Sturmian bounds for He₄H⁸⁺ as a square pyramid

Nuclei 1–4 (charge 2) are at height z = 0, 1.05 from the z axis, at azimuths 0°, 90°, 180° and 270°; nucleus 5 (charge 1) is at (0,0,1.5). They are held fixed. An electron in ℝ³, at distances r₁, …, r₅ from them, has H = −½Δ − 2/r₁ − 2/r₂ − 2/r₃ − 2/r₄ − 1/r₅ in atomic units. We enclose its ground energy E.

Bounds are rounded outwards (lower ones down, upper ones up), and the ratios Mv/v up for E's lower bound and down for its upper one. Gaps and percentages of −E come from the printed bounds.

The point group C₄v makes the sites within {1–4} equivalent. The table gives the distances Rᵢⱼ, the potential of the other charges Zⱼ, and ⟨H⟩ (rounded up) in each nucleus's own 1s orbital. Distances, overlaps and matrices are shown rounded, but used unrounded.
site | to 1 | to 2 | to 3 | to 4 | to 5 | Σ Zⱼ/Rᵢⱼ | 1s energy
1 | 0 | 1.48 | 2.1 | 1.48 | 1.83 | 4.19 | −6.16
5 | 1.83 | 1.83 | 1.83 | 1.83 | 0 | 4.37 | −4.55
Site 1 gives E ≤ −6.16, and merging all 9 units of charge gives E ≥ −40.5.

In the inner product of −½Δ + k²/2, k/rᵢ = Σₙ Pᵢₙ/n, where Pᵢₙ projects on the n² Sturmians of shell n about site i (hydrogen orbitals, all with exponent k). So H ≥ −k²/2 exactly when K = Σ ZᵢPᵢₙ/n is at most k (Birman–Schwinger). Past shell N, replacing 1/n by 1/(N+1) raises K and gives a lower bound on E, while replacing it by 0 gives an upper bound. As Σₙ Pᵢₙ = 1, either leaves a finite matrix.

For N = 1, K ≤ 4.5 + ½Σ ZᵢPᵢ₁, and that sum's nonzero eigenvalues are those of Mᵢⱼ = S(Rᵢⱼ)Zⱼ, with the overlap S(R) = (1+kR)e^(−kR). For a positive v, the top one lies between the least and greatest (Mv)ᵢ/vᵢ (Collatz–Wielandt). At k = 5.6, S(1.48) = 0.0023 and the rest are under 0.0005. With v = 1 the greatest ratio is 2.010. So K ≤ 4.5 + 2.010/2 ≤ 5.6, and E ≥ −15.68.
For the upper bound, K ≥ Σ ZᵢPᵢ₁. At k = 2.5, S(1.48) = 0.115, S(1.83) = 0.057 and S(2.1) = 0.033. With v = 1 on {1–4} alone the least ratio is 2.525. So K reaches 2.525 ≥ 2.5, and E ≤ −3.125.

More shells, with k tuned, give these bounds in interval arithmetic. Only functions invariant under C₄v are needed, as the ground state is positive.
N | functions | tail 9/(N+1) | lower | upper | gap/(−E) | time
1 | 2 | 9/2 | −15.2 | −3.1 | 172% | 10 ms
2 | 7 | 3 | −9.56 | −4.44 | 73% | 10 ms
3 | 16 | 9/4 | −7.71 | −5.84 | 27% | 10 ms
4 | 30 | 9/5 | −7.27 | −6.65 | 8.8% | 10 ms
6 | 80 | 9/7 | −7.11 | −6.94 | 2.4% | 20 ms
8 | 166 | 1 | −7.064 | −6.992 | 1.0% | 40 ms
12 | 488 | 9/13 | −7.046 | −7.024 | 0.31% | 0.2 s
16 | 1076 | 9/17 | −7.042 | −7.031 | 0.16% | 1.1 s
19 | 1740 | 9/20 | −7.0399 | −7.0332 | 0.095% | 3.2 s
From N = 12 to 19 the gap falls like N^−2.6. The upper bound passes site 1's −6.16 by N = 4. An uncertified Ritz calculation in 287 Gaussians gives −7.0372.

A cut only misprices the weight beyond it. Here, uncertified, are the N = 19 trial state's weights ⟨Pᵢₙ⟩ in percent, the Gaussians' ⟨1/rᵢ⟩ = −∂E/∂Zᵢ, and the same derivative of the N = 2 lower bound.
site | n=1 | 2 | 3 | 4 | 5 | 6 | n>6 | ⟨1/rᵢ⟩ | at N=2
1 | 17.1 | 19.7 | 25.6 | 21.8 | 8.3 | 2.1 | 5.4 | 1.00 | 2.09
5 | 1.1 | 7.2 | 24.7 | 38.0 | 18.8 | 1.4 | 8.8 | 0.631 | 1.38
So ⟨−½Δ⟩ ≈ −7.037 + 8×1.00 + 0.631 ≈ 1.6. Cutting only some sites from 12 shells to 2 drops the lower bound from −7.046 to −8.851 for {1–4} (26% of −E) and −7.250 for {5} (2.9%).

Changing the charge of {5}, at N = 12:
charge | E
0.25 | [−6.583, −6.562]
0.5 | [−6.736, −6.714]
0.75 | [−6.890, −6.868]
1 | [−7.046, −7.024]
1.25 | [−7.206, −7.183]
1.5 | [−7.369, −7.347]
E is concave in it, with slope −⟨1/r₅⟩. So the chords from 1 to 0.25 and 1.5 prove 0.58 ≤ ⟨1/r₅⟩ ≤ 0.690.